Is the CCSD density matrix that of any state? Singlet NaBe⁻ at 4.9 Å, (4e, 8o)

The bond is stretched from 3.39 to 4.9 Å. H is the Coulomb Hamiltonian of 4 electrons in the 8 natural orbitals of a ¹A₁ CASSCF/cc-pVTZ solution, with 6 inner orbitals (4 a₁, 1 b₁, 1 b₂) kept full. This finite model is defined by its integrals in double precision, and its lower bounds say nothing about the continuum.

Orbitals (C2v labels; main atomic weights):
1 (a₁): Be 2sσ
2 (a₁): Na 3sσ
3 (a₁): σ; Na 3p 67%, Be 2p 32%
4 (b₁), 5 (b₂): π; Na 3p 86%, Be 2p 13%
6 (b₁), 7 (b₂): π*; Be 2p 85%, Na 3p 14%
8 (a₁): σ*; Be 2p 65%, Na 3p 31%

The determinant Φ with occupations |22000000⟩ lies at −176.4217 hartree. E is H's lowest singlet eigenvalue, in millihartree (mEh) from there, and −E will be called the correlation energy. Which positivity conditions do the CCSD moments break, and does that take the CCSD energy below E?

Energy bounds are rounded outwards (lower ones down, upper ones up), and the Hartree–Fock, MP2, CCSD and CCSD(T) energies towards E. The bounds' gaps, and the percentages that follow, come from the printed numbers.

⟨H⟩ is linear in the one- and two-electron density matrices (the moments), so its minimum under conditions that every state obeys is a lower bound, here certified in interval arithmetic. The minimizing moments are called the optimum. With annihilators a, occupations n = a†a and their total N, ⟨B†B⟩ ≥ 0 for any linear combination B of monomials aa (D), a†a† (Q) or a†a (G). For aaa (T1) or a†aa (T2), the three-electron terms cancel in ⟨B†B + BB†⟩ ≥ 0. The moments are spin-invariant, and obey the sum rules ⟨X(N − 4)⟩ = ⟨XS_z⟩ = 0 for X = 1 or a†a.

Full CI (104 ¹A₁ functions) gives a state Ψ with the leading weights |22000000⟩ 0.796, |20200000⟩ 0.028, |20020000⟩ 0.025, |20002000⟩ 0.025, |02000200⟩ 0.017, |02000020⟩ 0.017. Ψ proves E ≤ −68.198 and is numerically exact, so a lower bound's gap to that is its own slack. MP2, CCSD (iterated from the CISD amplitudes) and CCSD(T) are floating-point values for the same H, on the restricted Hartree–Fock solution that Φ relaxes to. Its HOMO–LUMO gap is 0.18 hartree. In mEh from Φ, it lies at −0.156, MP2 at −33.231, CCSD at −67.941 and CCSD(T) at −68.086.

The CCSD moments are symmetrized matrix elements between its left (Λ) and right states. They obey the sum rules and give its energy, but since the two states differ, squares need not be positive. Like the optima, they are uncertified. In this selection, n with no arrow counts both spins, and S is an orbital's spin.
rounded mean of | Ψ | CCSD | DQG+T1+T2 | DQG
n₁ | 1.813 | 1.814 | 1.813 | 1.812
n₂ | 1.757 | 1.760 | 1.756 | 1.718
n₃ | 0.095 | 0.093 | 0.095 | 0.110
n₄, n₅ | 0.079 | 0.078 | 0.080 | 0.078
n₆, n₇ | 0.066 | 0.065 | 0.066 | 0.074
n₈ | 0.046 | 0.045 | 0.046 | 0.058
a†₃↑a†₃↓a₂↓a₂↑ | −0.164 | −0.163 | −0.164 | −0.181
a†₄↑a†₄↓a₂↓a₂↑ | −0.156 | −0.156 | −0.156 | −0.142
a†₆↑a†₆↓a₁↓a₁↑ | −0.135 | −0.135 | −0.134 | −0.135
S₁·S₂ | −0.018 | −0.020 | −0.019 | −0.014
S₃·S₈ | −0.015 | −0.015 | −0.015 | −0.012

An eigenvalue is the least value of a condition's mean square over B with coefficients of norm 1. For the CCSD moments:
condition | eigenvalue | its operator B
D | −0.00048 | 0.54 a₈↓a₈↑ + 0.43 a₆↓a₆↑ + 0.43 a₇↓a₇↑ + 0.25 a₈↓a₃↑ − 0.25 a₈↑a₃↓ + …
Q | −0.00003 | 0.59 a†₁↑a†₂↓ − 0.59 a†₁↓a†₂↑ − 0.45 a†₁↑a†₁↓ + 0.29 a†₂↑a†₂↓ + …
G | −0.00053 | 0.56 a†₁↑a₈↑ + 0.56 a†₁↓a₈↓ − 0.37 a†₂↑a₃↑ − 0.37 a†₂↓a₃↓ − 0.18 a†₂↑a₈↑ + …
T1 | −0.00005 | 0.57 a₈↑a₂↓a₁↑ − 0.46 a₈↑a₂↑a₁↓ − 0.43 a₈↑a₁↓a₁↑ + 0.36 a₃↓a₂↑a₁↑ − 0.26 a₃↑a₂↑a₁↓ + …
T2 | −0.0017 | 0.25 n₄↓a₂↑ + 0.25 n₅↓a₂↑ + 0.25 n₄↑a₂↑ + 0.25 n₅↑a₂↑ + 0.24 n₃↓a₂↑ + …

CCSD violates D, for example on orbitals 1 [Be 2sσ], 2 [Na 3sσ], 3 [σ] and 8 [σ*]. Take B₁ = a₂↑a₁↑ and B₂ = a₈↑a₃↑.
rounded mean of | Ψ | CCSD
B₁†B₁ = n₁↑n₂↑ | 0.796585 | 0.787725
B₂†B₂ = n₃↑n₈↑ | 0.001329 | 0.000331
B₁†B₂ = a†₁↑a†₂↑a₈↑a₃↑ | 0.016954 | 0.016426
In the last column the cross term's size exceeds the Cauchy–Schwarz limit √(0.787725×0.000331) = 0.016147. For B = B₁ − 43B₂, ⟨B†B⟩ = 0.787725 + 1849×0.000331 − 86×0.016426 = −0.012892, against 1.795862 in Ψ.

CCSD violates T2, for example on orbitals 1 [Be 2sσ], 2 [Na 3sσ], 3 [σ] and 8 [σ*]. Take B₁ = a†₁↓a₈↑a₃↑, B₂ = a†₃↓a₃↑a₂↑, B₃ = a†₃↓a₈↑a₁↑ and B₄ = a†₈↓a₃↑a₂↑, with {B₃†, B₄} = 0 (braces are anticommutators).
rounded mean of | Ψ | CCSD
{B₁†, B₁} = (1−n₁↓)n₃↑n₈↑ + n₁↓(1−n₃↑)(1−n₈↑) = n₁↓ − n₁↓n₃↑ − n₁↓n₈↑ + n₃↑n₈↑ | 0.868934 | 0.865678
{B₂†, B₂} = n₂↑n₃↑(1−n₃↓) + (1−n₂↑)(1−n₃↑)n₃↓ | 0.011845 | 0.011988
{B₃†, B₃} = n₁↑(1−n₃↓)n₈↑ + (1−n₁↑)n₃↓(1−n₈↑) | 0.008124 | 0.006109
{B₄†, B₄} = n₂↑n₃↑(1−n₈↓) + (1−n₂↑)(1−n₃↑)n₈↓ | 0.006495 | 0.006106
{B₁†, B₂} = [n₃↑ + (1−n₃↑)]a†₃↓a†₈↑a₂↑a₁↓ = a†₃↓a†₈↑a₂↑a₁↓ | 0.046001 | 0.045793
{B₁†, B₃} = −[n₈↑ + (1−n₈↑)]a†₃↑a†₃↓a₁↓a₁↑ = −a†₃↑a†₃↓a₁↓a₁↑ | 0.061554 | 0.061026
{B₁†, B₄} = −[n₃↑ + (1−n₃↑)]a†₈↑a†₈↓a₂↑a₁↓ = −a†₈↑a†₈↓a₂↑a₁↓ | −0.018983 | −0.018655
{B₂†, B₃} = [(1−n₃↓) + n₃↓]a†₂↑a†₃↑a₈↑a₁↑ = a†₂↑a†₃↑a₈↑a₁↑ | 0.006596 | 0.007217
{B₂†, B₄} = −[n₂↑n₃↑ − (1−n₂↑)(1−n₃↑)]a†₈↓a₃↓ = (1 − n₂↑ − n₃↑)a†₈↓a₃↓ | 0.003088 | 0.004011
For B = B₁ + 14B₂ − 26B₃ − 6B₄, the last column gives ⟨B†B + BB†⟩ = 0.865678 + 196×0.011988 + 676×0.006109 + 36×0.006106 + 28×0.045793 − 52×0.061026 + 12×0.018655 − 728×0.007217 − 168×0.004011 = −0.030286, against 1.910542 in Ψ.

The lower bounds L are:
conditions | L | gap over −E | seconds
DQ | −164.549 | 141% | 0.2
DQG | −71.044 | 4.2% | 0.3
DQG+T1 | −70.655 | 3.6% | 0.6
DQG+T1+T2 | −68.242 | 0.065% | 3.6
Each comes with an identity ⟨H⟩ − L = a sum of squares, which holds for any moments that obey the sum rules. Split by condition, the certificates found give, in mEh:
certificate | moments | D | Q | G | T1 | T2 | rounding | ⟨H⟩ − L
DQ | Ψ | 80.369 | 15.980 | – | – | – | 0.002 | 96.351
DQ | CCSD | 80.704 | 15.904 | – | – | – | 0.000 | 96.608
DQG | Ψ | 0.648 | 0.008 | 2.188 | – | – | 0.002 | 2.846
DQG | CCSD | 0.643 | 0.008 | 2.452 | – | – | 0.000 | 3.103
DQG+T1 | Ψ | 0.566 | 0.000 | 1.179 | 0.711 | – | 0.001 | 2.457
DQG+T1 | CCSD | 0.597 | 0.000 | 1.374 | 0.741 | – | 0.002 | 2.714
DQG+T1+T2 | Ψ | 0.001 | 0.000 | 0.008 | 0.000 | 0.033 | 0.002 | 0.044
DQG+T1+T2 | CCSD | 0.051 | 0.000 | 0.051 | 0.000 | 0.198 | 0.001 | 0.301

CCSD is at least 0.257 mEh above E (about 0.38% of −E), although no state has its moments. CCSD(T) is at least 0.112 mEh above E (about 0.16% of −E). MP2 is at least 34.967 mEh above E (about 51% of −E).